Lower bounds from spin-reflection positivity for a seven-site cluster with 12 bonds in the attractive Hubbard model

The seven sites have one orbital each, and the 12 bonds are 1–2–3–4–5–6, 1–5, 1–7, 2–5, 2–6, 3–5, 3–6 and 4–7. The Hamiltonian is H = −t Σ hᵢⱼ + U Σ nᵢ↑nᵢ↓, where hᵢⱼ = Σσ (c†ᵢσ cⱼσ + h.c.) hops along a bond. Here t = −1 and U = −3, so energies are in units of |t|.

E(N) is the lowest energy of this finite lattice model with N electrons. We certify E(8) and its even neighbours.

Bounds are rounded outwards (lower ones down, upper ones up), unless marked ≈. Differences and percentages come from the printed numbers.

Every multiplet of 8 electrons has a state with four of each spin. Its amplitudes form a 35×35 matrix W, indexed by the up and down occupations a and b. H acts as L(W) = TW + WT + D∘W, where T is the one-body operator for four spinless fermions, ∘ multiplies entries and D(a, b) = −3a·b. So D is minus a Gram matrix.

Replacing a Hermitian W by |W| can't raise that term and changes no other, so some lowest state has W₀ ⪰ 0 (Lieb). If W ≻ 0 and L(W) ⪰ eW, then E(8) tr(W₀W) = tr(W₀L(W)) ≥ e tr(W₀W). This matrix form of Barta's bound needs only 35×35 factorizations for 1,225 amplitudes. The one-electron levels are −2.167, −1.618, −1, −0.658, 0.618, 1.142 and 3.683. W = 1 has L(W) = 2T − 12, so the lowest four give e ≈ 2×(−5.443) − 12 = −22.886. The best determinant found gives −18.32981 and a converged Lanczos vector −18.92311. Errors below are measured from the latter, as shares of the correlation energy between the two, 0.59330.

The matrix exp(−βT) is a number-projected BCS state, and multiplying its entries by exp(−gD), a Gutzwiller factor, keeps it positive. With tr W² = 1 and δ = 10⁻⁷ added to the diagonal, the largest e and the Rayleigh quotient bracket E(8) (a dash is below −100):

β | g = 0 | g = 0.05 | g = 0.1 | g = 0.2 | g = 0.3
0.3 | [−20.0, −17.3] | [−20.3, −16.9] | [−20.5, −16.5] | [−20.9, −15.7] | [−21.3, −14.9]
0.5 | [−28.8, −18.15] | [−19.50, −18.04] | [−19.70, −17.8] | [−20.2, −17.0] | [−20.7, −16.1]
0.7 | [−75, −18.37] | [−22.9, −18.45] | [−19.32, −18.37] | [−19.77, −17.8] | [−20.3, −16.9]
1.5 | [–, −18.25] | [−42, −18.61] | [−24.4, −18.80] | [−20.5, −18.71] | [−20.1, −18.08]
3 | [–, −18.10] | [−57, −18.49] | [−35, −18.73] | [−30, −18.75] | [−26.7, −18.24]
10 | [–, −18.09] | [–, −18.48] | [–, −18.72] | [–, −18.74] | [–, −18.24]

The best lower bound here, at β = 0.7 and g = 0.1, errs by 67%, and the best upper bound, at β = 1.5 and g = 0.1, by 21%. The latter state's own lower bound is worse than that of W = 1. Lanczos vectors grown from W = 1 needn't be positive, so δ is tuned for their lower bounds.

steps | least eigenvalue of W | δ | E(8) ≥ | error | E(8) ≤ | error
4 | −0.02 | 0.1 | −19.60 | 114% | −18.175 | 126%
8 | −0.005 | 0.1 | −19.42 | 84% | −18.903 | 3.4%
12 | 0.001 | 0.003 | −19.14 | 37% | −18.92287 | 0.040%
16 | 9×10⁻⁴ | 3×10⁻⁴ | −18.946 | 3.9% | −18.92310 | 0.0017%

After 50 Lanczos steps, W's eigenvalues begin 0.935, 0.218, 0.162, 0.127 and 0.106. With δ = 10⁻⁷ it proves −18.92312 ≤ E(8) ≤ −18.92311, in 0.01 s. Other sectors go the same way.

N | size of W | free electrons | E(N) ≥ | E(N) ≤ | E(N) − E(N − 2)
2 | 7 | −4.334 | −5.4658 | −5.4657 | –
4 | 21 | −7.570 | −10.4421 | −10.4420 | [−4.9764, −4.9762]
6 | 35 | −9.570 | −14.9593 | −14.9592 | [−4.5173, −4.5171]
8 | 35 | −10.886 | −18.9232 | −18.9231 | [−3.9640, −3.9638]
10 | 21 | −9.650 | −21.2893 | −21.2892 | [−2.3662, −2.3660]
12 | 7 | −7.366 | −23.1075 | −23.1074 | [−1.8183, −1.8181]

So at N = 8 the next pair costs 1.5976 to 1.5980 more than the last, against 2.552 for free electrons.